Supersymmetric fermions on a graph of six sites and eleven bonds

Spinless fermions may not occupy both ends of a bond, and the bonds are 1–2, 1–3, 2–4, 2–5, 2–6, 3–4, 3–5, 3–6, 4–5, 4–6, 5–6. Pᵢ projects on the states with all neighbours of i empty, and H = Σᵢ λᵢ²Pᵢ + Σ λᵢλⱼ(Pᵢc†ᵢcⱼPⱼ + h.c.), the second sum over bonds. Find the lowest eigenvalue E₀, and the particle numbers N at which it occurs, for
  (a) λ = (1, 3, 1, 3, 2, 3)
  (b) λ = (2, 1, 1, 1, 1, 1)
  (c) λ = (3, 1, 1, 1, 1, 1)
  (d) λ = (1, 1, 1, 1, 1, 1)

(a) Q = Σ λᵢcᵢPᵢ has Q² = 0 and QQ† + Q†Q = H. So H ≥ 0, and Q pairs every state of positive energy with one of the other parity. Counting configurations by N gives Witten's index 1 − 6 + 4 = −1, so E₀ = 0. With kets listing the occupied sites, created in ascending order, Q|i⟩ = λᵢ|∅⟩ and
  Q|14⟩ = −3|1⟩ + |4⟩; Q|15⟩ = −2|1⟩ + |5⟩; Q|16⟩ = −3|1⟩ + |6⟩; Q|23⟩ = −|2⟩ + 3|3⟩
On N = 1 to 2, Q has the ranks 1, 4, whatever the λ, as rescaling each ket by the product of its λᵢ shows. A sector has as many zero-energy states as configurations, minus the ranks of Q into it and out of it. At N = 1 the number of zero-energy states is 6 − 1 − 4 = 1, namely 10|1⟩ − 69|2⟩ − 23|3⟩ + 30|4⟩ + 20|5⟩ + 30|6⟩. On that state Q gives the coefficients 10 − 207 − 23 + 90 + 40 + 90 on |∅⟩, and Q† gives −30 + 30 on |14⟩, −20 + 20 on |15⟩, −30 + 30 on |16⟩, 69 − 69 on |23⟩. All these sums vanish. So E₀ = 0, and it occurs only at N = 1.

(b) Now
  Q|14⟩ = −|1⟩ + 2|4⟩; Q|15⟩ = −|1⟩ + 2|5⟩; Q|16⟩ = −|1⟩ + 2|6⟩; Q|23⟩ = −|2⟩ + |3⟩
On N = 1 to 2, Q has the ranks 1, 4. At N = 1 the number of zero-energy states is 6 − 1 − 4 = 1, namely 4|1⟩ − 7|2⟩ − 7|3⟩ + 2|4⟩ + 2|5⟩ + 2|6⟩. On that state Q gives the coefficients 8 − 7 − 7 + 2 + 2 + 2 on |∅⟩, and Q† gives −4 + 4 on |14⟩, −4 + 4 on |15⟩, −4 + 4 on |16⟩, 7 − 7 on |23⟩. All these sums vanish. So E₀ = 0, and it occurs only at N = 1.

(c) Now
  Q|14⟩ = −|1⟩ + 3|4⟩; Q|15⟩ = −|1⟩ + 3|5⟩; Q|16⟩ = −|1⟩ + 3|6⟩; Q|23⟩ = −|2⟩ + |3⟩
On N = 1 to 2, Q has the ranks 1, 4. At N = 1 the number of zero-energy states is 6 − 1 − 4 = 1, namely 3|1⟩ − 6|2⟩ − 6|3⟩ + |4⟩ + |5⟩ + |6⟩. On that state Q gives the coefficients 9 − 6 − 6 + 1 + 1 + 1 on |∅⟩, and Q† gives −3 + 3 on |14⟩, −3 + 3 on |15⟩, −3 + 3 on |16⟩, 6 − 6 on |23⟩. All these sums vanish. So E₀ = 0, and it occurs only at N = 1.

(d) Now
  Q|14⟩ = −|1⟩ + |4⟩; Q|15⟩ = −|1⟩ + |5⟩; Q|16⟩ = −|1⟩ + |6⟩; Q|23⟩ = −|2⟩ + |3⟩
On N = 1 to 2, Q has the ranks 1, 4. At N = 1 the number of zero-energy states is 6 − 1 − 4 = 1, namely |1⟩ − 2|2⟩ − 2|3⟩ + |4⟩ + |5⟩ + |6⟩. On that state Q gives the coefficients 1 − 2 − 2 + 1 + 1 + 1 on |∅⟩, and Q† gives −1 + 1 on |14⟩, −1 + 1 on |15⟩, −1 + 1 on |16⟩, 2 − 2 on |23⟩. All these sums vanish. So E₀ = 0, and it occurs only at N = 1.